One biased qubit and two modes with transverse and quadrature coupling

With Pauli matrices X, Y, Z and untruncated oscillators a and b, in units of a's quantum,
H = 0.1X + a†a + b†b + 0.6X(a + a†) + [iYb† + h.c.].
Bound the ground energy E from below, by sums of squares and by constraints on the ground state's moments.

Bounds are rounded outwards (lower ones down, upper ones up). Gaps and percentages come from the printed numbers, unless stated otherwise.

H is real and commutes with X(−1)^(b†b). A Ritz state with up to 12 quanta gives E ≤ −1.1256325, which is S ≈ 1.03 below the uncoupled level at −0.100. Dropping the squares A†A with A = 0.6X + a and A†A with A = iY + b leaves −1.36 + 0.1X, so E ≥ −1.4600, a gap of 0.32 S.

Any other squares A†A may be dropped too, if what remains acts on the qubit alone. Letting A combine a, a†, b, b† and qubit operators of the same symmetry gives −1.4054, closing 16% of that gap. Further terms in A, the best pair first, with the runners-up in brackets:
Zb and Zb†: −1.1821, 83% closed (in their place, the pair with Za would reach about −1.1821 and that with iYb −1.3660).
iYb and iYb†: −1.1551, 91% closed (in their place, the pair with Xb would reach about −1.1659 and that with Xa −1.1803).
Xa and Xa†: −1.1519, 92% closed (in their place, the pair with iYa would reach about −1.1551 and that with Za −1.1551).

Pruned and rounded, such a certificate is H = R + Σ Qᵢⱼvᵢ†vⱼ, with Q positive semidefinite and given by its lower triangle:
v = (1, X, a, a†, iYb, iYb†, Zb, Zb†),
Q = [0.054; 0.062, 1.011; −0.002, 0.409, 0.952; 0.002, 0.191, 0, 0.048; −0.072, 0.049, 0.012, 0.029, 0.121; −0.013, 0.047, 0.029, 0.012, 0.026, 0.008; 0.083, 0.831, 0.011, 0.184, 0.012, 0.028, 0.828; 0.013, −0.11, −0.184, −0.011, −0.028, −0.012, −0.026, 0.043].
Expanding reproduces H's terms with oscillators, for example:
Xa: 0.409 + 0.191 = 0.6
iYb: −0.072 + 0.013 − 0.831 − 0.11 = −1
a†a: 0.952 + 0.048 = 1
b†b: 0.121 + 0.008 + 0.828 + 0.043 = 1
a: −0.002 + 0.002 = 0
Zb: 0.083 + 0.013 − 0.049 − 0.047 = 0
b²: 0.026 − 0.026 = 0
iYab: −0.029 + 0.029 = 0
iYb†a: −0.012 + 0.012 = 0
Zab: −0.184 + 0.184 = 0
What remains is R = −1.164, so E ≥ −1.164. This short version closes 89% of the first gap.

Allowing every A that is linear in the oscillators is the same as minimizing ⟨H⟩ over moments of degree 2 with all ⟨A†A⟩ ≥ 0, and gives −1.1519. An eigenstate also has ⟨[H, O]⟩ = 0, which that optimum violates. For example, with shares from unrounded bounds:
[H, iYb] = 1 − iYb − 0.2Zb − 1.2(Zab + Za†b) has the mean −0.11. Imposed alone, it closes 22% of what is left.
[H, Xa] = −0.6 − Xa − 2(Zab − Zb†a) has the mean 0.061. Imposed alone, it closes 3.1% of what is left.
[H, Zb] = −X − 0.2iYb − Zb − 1.2i(Yab + Ya†b) + 2(Xb² − Xb†b) has the mean 0.032. Imposed alone, it closes under 1% of what is left.
A ground state has ⟨O†[H, O]⟩ ≥ 0 as well, since O cannot lower its energy. The cases that limit the fourth moments are
O = a²: ⟨1.2Xa†²a + 2a†²a²⟩ ≤ 0.
O = ab: ⟨iYa†b†a + 0.6Xa†b†b + 2a†b†ab⟩ ≤ 0.
O = b²: ⟨2iYb†²b + 2b†²b²⟩ ≤ 0.

In the table O runs over the products whose commutator fits the degree, and ⟨Oᵢ†[H, Oⱼ]⟩ is a positive matrix.
constraints | moments | lower bound | gap/S | time
degree 2: squares | 17 | −1.1519 | 0.026 | 10 ms
and [H, O] | 17 | −1.1390 | 0.013 | 20 ms
and O†[H, O] | 17 | −1.1390 | 0.013 | 20 ms
degree 4: squares alone | 75 | −1.1519 | 0.026 | 60 ms
and O†[H, O] for O = a², ab, b² | 75 | −1.1272 | 0.0015 | 40 ms
and [H, O] | 75 | −1.12622 | 5.7e-4 | 50 ms
and O†[H, O] | 75 | −1.1256423 | 9.5e-6 | 80 ms
Squares of degree 4 alone gain nothing, as their quartic terms cannot cancel. The solver's residuals are bounded with the ground state's ‖aᵏψ‖ ≤ 0.6ᵏ and ‖bᵏψ‖ ≤ 1, which follow from taking those powers for O. Maximizing ⟨H⟩ under the last row's constraints gives E ≤ −1.1198 with no trial state.

With ⟨H⟩ held below the Ritz bound, the sixth row encloses these moments of the equal mixture of ground states:
moment | first row's optimum (uncertified) | proved
⟨X⟩ | −0.353 | [−0.33, −0.30]
⟨Xa⟩ | −0.244 | [−0.213, −0.207]
⟨iYb⟩ | 0.867 | [0.843, 0.851]
⟨a²⟩ | 0.146 | [0.124, 0.128]
⟨a†a⟩ | 0.097 | [0.068, 0.073]
⟨b†b⟩ | 0.813 | [0.77, 0.79]